Weighted clusters for the spin-1/2 ring-exchange model on the J₁–J₂–J₃ square lattice, J = (1, 0.5, 0.6), K = 0.2

Spins 1/2 sit on the infinite J₁–J₂–J₃ square lattice. Its 2D cell has one site (A), and A(1,0) is A shifted by (1,0) cells. Each cell's six bonds form three symmetry classes:
class 1, J₁ = 1: A–A(1,0), A–A(0,1) (first neighbours, making a connected net)
class 2, J₂ = 0.5: A–A(1,1), A–A(1,−1) (second neighbours, making separate nets)
class 3, J₃ = 0.6: A–A(2,0), A–A(0,2) (third neighbours, making separate nets)
H = Σ J Sᵢ·Sⱼ + K Σ R counts each bond once, with K = 0.2 and ħ = 1. Each cell has a term R on the ring A–A(0,1)–A(1,1)–A(1,0). It is the cyclic permutation of the four spins plus its inverse. Bound the ground-state energy per site, e.

Bounds are rounded outwards (lower ones down, upper ones up). Gaps and percentages come from the printed numbers.

Let c₁, c₂, c₃ be the means of ⟨S·S⟩ over each class and r that of ⟨R⟩ over the rings. Then e = 2c₁ + c₂ + 1.2 c₃ + 0.2 r. One bond has S·S = −3/4, 1/4 at total spin 0, 1, with levels −0.75, 0.25 in class 1; −0.375, 0.125 in class 2; −0.45, 0.15 in class 3. R lies between −2 and 2. Term by term, e ≥ −2 × 0.75 − 2 × 0.375 − 2 × 0.45 − 0.4 = −3.5500.

Any state bounds e from above. These repeat a unit along the given cell vectors, perhaps with commuting or disjoint gates on top, so that interval arithmetic can evaluate them on the infinite lattice.
optimized unit | repeated by | e ≤
twelve unentangled spins | (3,0) (0,4) | −0.375 + 10⁻⁶
one 16-site cluster | (4,0) (0,4) | −0.5556
one 16-site cluster joined by three 4-site gates | (4,0) (0,4) | −0.5979

For Anderson's cluster bound, spread one cell's total couplings, 2 for c₁, 1 for c₂, 1.2 for c₃ and 0.2 for r, over the matching terms in a cluster, to make an operator W. Averaged over its symmetry copies, ⟨W⟩ = e in the ground state, so e ≥ λ for its lowest eigenvalue λ. The weights can be tuned, and other terms added with weights that cancel over equivalent places, since neither changes that average. These are five of 38 clusters tried with tuned weights, each the best trade-off of bound and simplicity in its size range, except IV, picked as a weaker contrast:
I, a tetrahedron with four of its 20 neighbours: A, A(1,0), A(−1,0), A(0,−1), A(1,−1), A(−1,−1), A(2,0), A(−2,0)
II, a tetrahedron with six of its 20 neighbours: A, A(1,0), A(0,−1), A(1,−1), A(−1,−1), A(0,−2), A(−1,0), A(1,−2), A(0,1), A(2,−1)
III, A with its twelve neighbours: A, A(1,0), A(−1,0), A(0,1), A(0,−1), A(1,1), A(1,−1), A(−1,1), A(−1,−1), A(2,0), A(−2,0), A(0,2), A(0,−2)
IV, a triangle with ten of its 20 neighbours: A, A(1,0), A(−1,0), A(0,1), A(0,−1), A(1,1), A(1,−1), A(−1,1), A(−1,−1), A(1,2), A(1,−2), A(−1,2), A(−1,−2)
V, a square with twelve of its 24 neighbours: A, A(1,0), A(1,2), A(0,2), A(0,1), A(1,1), A(−1,1), A(2,1), A(−1,0), A(2,0), A(−1,2), A(2,2), A(0,−1), A(1,−1), A(0,3), A(1,3)

The table has certified lower bounds on e, with the number of free weights in brackets. The gap is from a row's best bound to the best trial state's energy, relative to 0.6479, that state's depth below the infinite-temperature energy 0.05.
cluster | sites | bonds by class | equal weights | tuned weights | added pair terms | added four-site terms | gap | seconds
I | 8 | 9+6+4 | −1.0836 | −0.9589 (8) | −0.9552 (9) | −0.9050 (42) | 47% | 0.2
II | 10 | 12+11+6 | −1.0465 | −0.8616 (14) | −0.8595 (19) | −0.7978 (198) | 31% | 5
III | 13 | 16+16+10 | −0.8838 | −0.7648 (6) | −0.7626 (8) | −0.7329 (85) | 21% | 14
IV | 13 | 16+12+12 | −0.9277 | −0.8449 (11) | −0.8340 (15) | not run | 36% | 1
V | 16 | 23+20+14 | −0.8725 | −0.7595 (17) | −0.7550 (29) | not run | 24% | 32
On III, tuned weights close 42% of the gap from −0.8838, added pair terms 0.77% and added four-site terms 10%.

Number the sites of III from 1 to 13. Each row's terms share its weight evenly.
for | terms | equal weight | mean in a ground state of that W | tuned weight
c₁ | 1–2, 1–3, 1–4, 1–5 | 0.5 | −0.129 | 1.264
c₁ | 2–6, 2–7, 3–8, 3–9, 4–6, 4–8, 5–7, 5–9 | 1 | −0.166 | 0.352
c₁ | 2–10, 3–11, 4–12, 5–13 | 0.5 | −0.334 | 0.384
c₂ | 1–6, 1–7, 1–8, 1–9 | 0.25 | 0.057 | 0.538
c₂ | 2–4, 2–5, 3–4, 3–5 | 0.25 | 0.018 | 0.217
c₂ | 6–10, 6–12, 7–10, 7–13, 8–11, 8–12, 9–11, 9–13 | 0.5 | −0.096 | 0.245
c₃ | 1–10, 1–11, 1–12, 1–13 | 0.48 | −0.133 | 1.013
c₃ | 2–3, 4–5 | 0.24 | −0.211 | 0.17
c₃ | 6–7, 6–8, 7–9, 8–9 | 0.48 | −0.237 | 0.017
r | 1–4–6–2, 3–8–4–1, 5–1–2–7, 9–3–1–5 | 0.2 | −1.147 | 0.2
Equal weights let c₁ be −0.334 on 2–10 but −0.129 on the equivalent 1–2. Tuning gives these two terms the weights 0.096 and 0.32, and both means become −0.146 in a mixture of the tuned W's lowest states. For total Sᶻ = 1/2, 3/2, 5/2, 7/2, 9/2, W's lowest levels are −0.7648, −0.7648, −0.7647, −0.7480, −0.6946, and no other sector goes below the least of them. With these rounded weights, interval Cholesky factorization proves W ≥ −0.7649, so e ≥ −0.7649. The table's −0.7648 comes from a separate certificate, with the weights tuned to seven decimals.

That optimum still tells apart operators that the lattice makes equivalent. Added terms equalize the set below, the best of up to four tried, using one of the two further free weights.
added terms | mean beforehand | weight
S·S on 6–9, 7–8 | 0.127 | −0.097
S·S on 10–12, 10–13, 11–12, 11–13 | 0.170 | 0.097
The ten earlier weights are now 1.223, 0.433, 0.344, 0.532, 0.228, 0.24, 1.018, 0.16, 0.022, 0.2. With this rounding, W ≥ −0.7630, so e ≥ −0.7630, a gain of 0.0019. The table's −0.7626 comes from a separate certificate, with all eight free weights tuned to seven decimals.

The best lower bound is the table's entry for III with added four-site terms, whose certificate isn't printed. So −0.7329 ≤ e ≤ −0.5979, which is 0.2229 to 0.3579 below the unentangled state's −0.375. Diagonalizing 18 sites with periods (3,3) (3,−3) gives an uncertified −0.6252.
uncertified mean | optimum of cluster III | best trial state | difference × coefficient in e
c₁ | −0.1459 | −0.1384 | 0.0150
c₂ | −0.0025 | 0.0189 | 0.0214
c₃ | −0.2013 | −0.1511 | 0.0602
r | −0.9853 | −0.7931 | 0.0384
The last column adds up to 0.1350, which is cluster III's gap.

Retuning cluster III, without added terms, at other values of K gives these bounds, beside its uncertified means:
K | e ≥ | c₁ | c₂ | c₃ | r
−0.4 | −0.9136 | −0.20 | 0.05 | −0.16 | 0.97
−0.2 | −0.7295 | −0.19 | 0.04 | −0.18 | 0.85
0 | −0.6071 | −0.15 | 0.001 | −0.26 | 0.01
0.4 | −0.9974 | −0.15 | −0.003 | −0.17 | −1.23
0.6 | −1.2506 | −0.15 | −0.01 | −0.13 | −1.29
1 | −1.7797 | −0.15 | −0.03 | −0.09 | −1.34
Used as a trial state at another K, the original ground state has energy e + (r)(K − 0.2), which can't be below that row's bound. Since e ≤ −0.5979, K = 1 gives r ≥ (−1.7797 + 0.5979)/0.8 ≥ −1.478 and K = 0 gives r ≤ (−0.6071 + 0.5979)/(−0.2) ≤ 0.046.